Two-sided bounds on the ionization energies of FCBr

FCBr lies in the yz plane, with z pointing from C to Br and F on the +y side. It has F–C = 1.28 Å, C–Br = 1.95 Å and ∠FCBr = 107°. Ĥ is the Coulomb Hamiltonian of 18 electrons (32 more are frozen) in 11 orbitals: 13a′² 14a′² 15a′² 16a′² 5a″² 17a′² 18a′² 6a″² 19a′² of Hartree–Fock (RHF) in cc-pVDZ, and the lowest 2 of the 3 virtual combinations closest to the STO-3G space. Its rounded integrals define a finite-basis problem, not the continuum one. Energies are in eV, with totals counted from E(RHF) = −2709.590 Eh. The Fock levels are 13a′ −47.44 (82% on F), 14a′ −29.16 (70% on Br), 15a′ −25.15 (62% on F), 16a′ −21.38 (85% on F), 5a″ −20.77 (89% on F), 17a′ −17.82 (51% on C), 18a′ −12.28 (77% on Br), 6a″ −12.20 (94% on Br), 19a′ −11.11 (54% on Br), 7a″ 3.15 (85% on C) and 20a′ 6.57 (58% on C). Percentages are uncertified weights of orbitals on atoms and, below, of vectors in excitations i → a of the RHF determinant (only the largest are listed).

ψ is the lowest of 642 ¹A′ states (in Cs). Bound the vertical ionization energies I₁ ≤ I₂ ≤ …, counted within each symmetry, to ²A′ and ²A″ states of FCBr⁺ in the same orbitals, with trial spaces of up to n + 1 holes and n particles (1h, 2h1p, …) and sharp floors under higher levels. Bounds are rounded outwards. Widths are taken from the printed bounds; other table entries, intermediate steps and diagnostics use unrounded values.

As exceptions, the intervals for I + ε and comparisons between bounds come from the printed numbers. In the tables, the Ritz value θ₁ is an upper bound, and so is rounded up.

A converged Temple bound fixes ψ's energy at −1.3135. Counted from there, Ritz values θ_j are upper bounds on I_j. Let W be the Gram matrix of their residuals, with W₁₁ = σ₁². Let β_m be level m + 1, rounded down after an untimed diagonalization and proved by a Cholesky factorization, so that I_(m+1) ≥ β_m. If θ_m < β_m, the eigenvalues of the m×m matrix θ_j δ_jk − W_jk/√((β_m − θ_j)(β_m − θ_k)) are lower bounds on I₁ to I_m (Lehmann; Temple for m = 1).

²A′ has 2760 states, beginning with 84% 19a′ hole, 84% 18a′ hole, 52% 6a″ 19a′ → 7a″ and 33% 17a′ hole, and β₁ = 11.54, β₂ = 14.22 and β₃ = 16.14. The bare 19a′ hole has θ = 11.107 + 1.313, and 40% of its variance is from 2h1p terms; its largest part is 7.4% 17a′ 19a′ → 20a′. At 3h2p, θ₁ = 10.269, θ₂ = 11.656, W₁₁ = 4.064, W₂₂ = 5.163 and |W₁₂| = 0.4043. Temple gives I₁ ≥ 10.269 − 4.064/(11.54 − 10.269) ≈ 7.07. For m = 2 the diagonal is 10.269 − 4.064/3.951 = 9.24 and 11.656 − 5.163/2.564 = 9.64, and the coupling 0.4043/√(3.951×2.564) = 0.127, so I₁ ≥ 9.20 and I₂ ≥ 9.67.
space | size | ms | θ₁ | σ₁ | I₁ ≥ (m = 1) | I₁ ≥ (m = 2) | I₁ ≥ (m = 3) | I₂ without β₁
1h | 7 | 22 | 12.43 | 7.38 | – | −69.90 | – | [−17.78, 13.60]
2h1p | 88 | 21 | 11.21 | 5.85 | −91.91 | −9.22 | −34.69 | [2.91, 12.67]
3h2p | 610 | 48 | 10.27 | 2.02 | 7.07 | 9.20 | 6.90 | [9.77, 11.66]
4h3p | 1780 | 780 | 10.20 | 0.825 | 9.69 | 10.02 | 10.08 | [11.37, 11.57]
At 4h3p, m = 3 is 4.2 times as tight as Temple.

²A″ has 2685 states, beginning with 90% 6a″ hole, 66% 19a′² → 7a″, 60% 18a′ 19a′ → 7a″ and 73% 18a′ 19a′ → 7a″, and β₁ = 13.31, β₂ = 14.02 and β₃ = 16.17. The bare 6a″ hole has θ = 12.198 + 1.313, and 23% of its variance is from 2h1p terms; its largest part is 8.2% 5a″² 6a″ → 7a″². At 3h2p, Temple gives I₁ ≥ 11.778 − 2.032²/(13.31 − 11.778) ≈ 9.08.
space | size | ms | θ₁ | σ₁ | I₁ ≥ (m = 1) | I₁ ≥ (m = 2) | I₁ ≥ (m = 3)
1h | 2 | 17 | 13.52 | 6.84 | – | – | –
2h1p | 83 | 24 | 12.81 | 5.84 | −54.73 | – | −18.20
3h2p | 605 | 53 | 11.78 | 2.03 | 9.08 | −26.16 | 6.91
4h3p | 1775 | 980 | 11.71 | 0.885 | 11.22 | 11.37 | 11.53
At 4h3p, m = 3 is 2.7 times as tight as Temple. At 3h2p, m = 2 is 14 times looser than Temple.

The best bounds, including those from β, compare with Koopmans' theorem (ε is the Fock level, as rounded) as follows, for the distinct tabulated levels enclosed to within 2 eV:
state | largest part | I | width/I | Koopmans' −ε | I + ε
1 ²A′ | 84% 19a′ hole | [10.08, 10.20] | 1.2% | 11.11 | [−1.03, −0.91]
2 ²A′ | 84% 18a′ hole | [11.54, 11.57] | 0.26% | 12.28 | [−0.74, −0.71]
1 ²A″ | 90% 6a″ hole | [11.53, 11.71] | 1.5% | 12.20 | [−0.67, −0.49]

The order of 2 ²A′ and 1 ²A″ is not decided.